²⁰O in the d5/2–s1/2–d3/2 shell model with pairing and quadrupole forces, spin 6

²⁰O is modelled as four neutrons outside an inert ¹⁶O core, in the finite basis of the orbits 0d5/2, 1s1/2 and 0d3/2 at ε = 0, 0.9 and 5.1 MeV. They interact only through pairing of time-reversed states, with G = 0.8 MeV (so that a J = 0 pair in one orbit gains (j + ½)G), and the force −0.2 MeV·(r₁r₂/b²)² P₂(cos θ₁₂) between distinct nucleons, for oscillator orbitals of length b. Bound E, the lowest of the 3 levels with spin I = 6.

Bounds are rounded outwards (lower ones down, upper ones up). Gaps come from the printed numbers.

Diagonal elements of the interaction V, in MeV:
d5/2–d5/2, J = 0, 2, 4: −2.96, −0.06, 0.28
d5/2–s1/2, J = 2, 3: −0.08, 0.40
d5/2–d3/2, J = 1…4: −0.35, −0.04, 0.40, −0.08
s1/2–s1/2, J = 0: −0.80
s1/2–d3/2, J = 1, 2: 0.40, 0.08
d3/2–d3/2, J = 0, 2: −2.09, 0.29
Between J = 0 pairs in d5/2, s1/2, d3/2, V ≈ [−2.96, −2.08, −2.13; −2.08, −0.80, −1.70; −2.13, −1.70, −2.09].

Average over all determinants of (d5/2)⁴. Pair counts times means of the unrounded V are 6·(−0.048) for d5/2–d5/2. With Σε = 0, this centroid, taken without regard to spin, is −0.29.

H is the sum over 6 pairs of V + (ε₁ + ε₂)/3, whose lowest eigenvalues are at least −5.188 (J = 0), −0.452 (J = 2), 0.238 (J = 4) and 0.338 (J = 2). So E ≥ 6·(−5.188) ≥ −31.13. By Yang's bound one pair state holds at most 4·10/(2·12) = 5/3 pairs, so filling the multiplets gives E ≥ (5/3)·(−5.188) + (13/3)·(−0.452) ≥ −10.61.

Minimizing ⟨H⟩ over two-body density matrices that obey necessary conditions gives a lower bound. Coupled to good angular momentum, the matrix has 30 entries, with ⟨I²⟩ = 42 (which fixes the spin only on average). D, Q and G require ⟨O†O⟩ ≥ 0 for O = aa, a†a† and a†a, and T1 and T2 require ⟨O†O + OO†⟩ ≥ 0 for a†a†a† and a†a†a, in blocks labelled by the rank of O. Where a row's optimum clearly violates a block not yet imposed, one is named.
conditions | blocks, largest size | E ≥ | gap | violated eigenvalue | time
D | 5, 5 | −2.0577 | 131% | G(1): −0.45 | 20 ms
DQ | 10, 5 | −2.0550 | 131% | G(1): −0.48 | 20 ms
DG | 11, 8 | 2.0195 | 63% | T2(1/2): −0.48 | 50 ms
DQG | 16, 8 | 2.0195 | 63% | T2(1/2): −0.48 | 60 ms
+T1 | 22, 10 | 3.8845 | 33% | T2(1/2): −0.22 | 80 ms
+T2 | 29, 32 | 5.8698 | 0.018% | – | 0.2 s
From above, diagonalization (3 states, 6 ms) gives 5.8709. So 5.8698 ≤ E ≤ 5.8709 MeV, with the lower bound from the +T2 row, whose own certificate isn't printed. Gaps to that upper bound are shares of 6.07 MeV, the depth of V's lowest eigenvalue.

In the trial state, the DQG certificate's squares make up its gap of 3.8514 MeV (G 85%, D 15%). Of its 6 G blocks, these matter most. Listed, from unrounded values, are the lowest eigenvalue at the DQ optimum, the MeV lost if the block is dropped, its squares' value in the trial state, and the main transitions in its leading square.
block | eigenvalue | loss | value | transitions
(1) | −0.48 | 2.8 | 0.21 | 93% d3/2→d5/2
(3) | −0.22 | 0.43 | 2.99 | 97% d5/2→d5/2

The orbits' occupations (uncertified), and the number of pairs in the fullest J = 0 state:
optimum | d5/2 | s1/2 | d3/2 | pairs
DQ | 3.00 | 0.31 | 0.69 | 0.99
DQG | 2.96 | 0.58 | 0.46 | 0.42
+T1 | 2.36 | 0.59 | 1.04 | 0.58
+T2 | 2.96 | 0.05 | 1.00 | 0.001
diagonalization | 2.97 | 0.03 | 1.00 | 0

With ⟨H⟩ ≤ 5.88 added, the last rung proves that the lowest state has, on average, 2.90 to 3.00 nucleons in d5/2, 0.00 to 0.12 in s1/2 and 0.97 to 1.01 in d3/2. So d5/2 holds at least 1.00 fewer than the 4 of simple filling.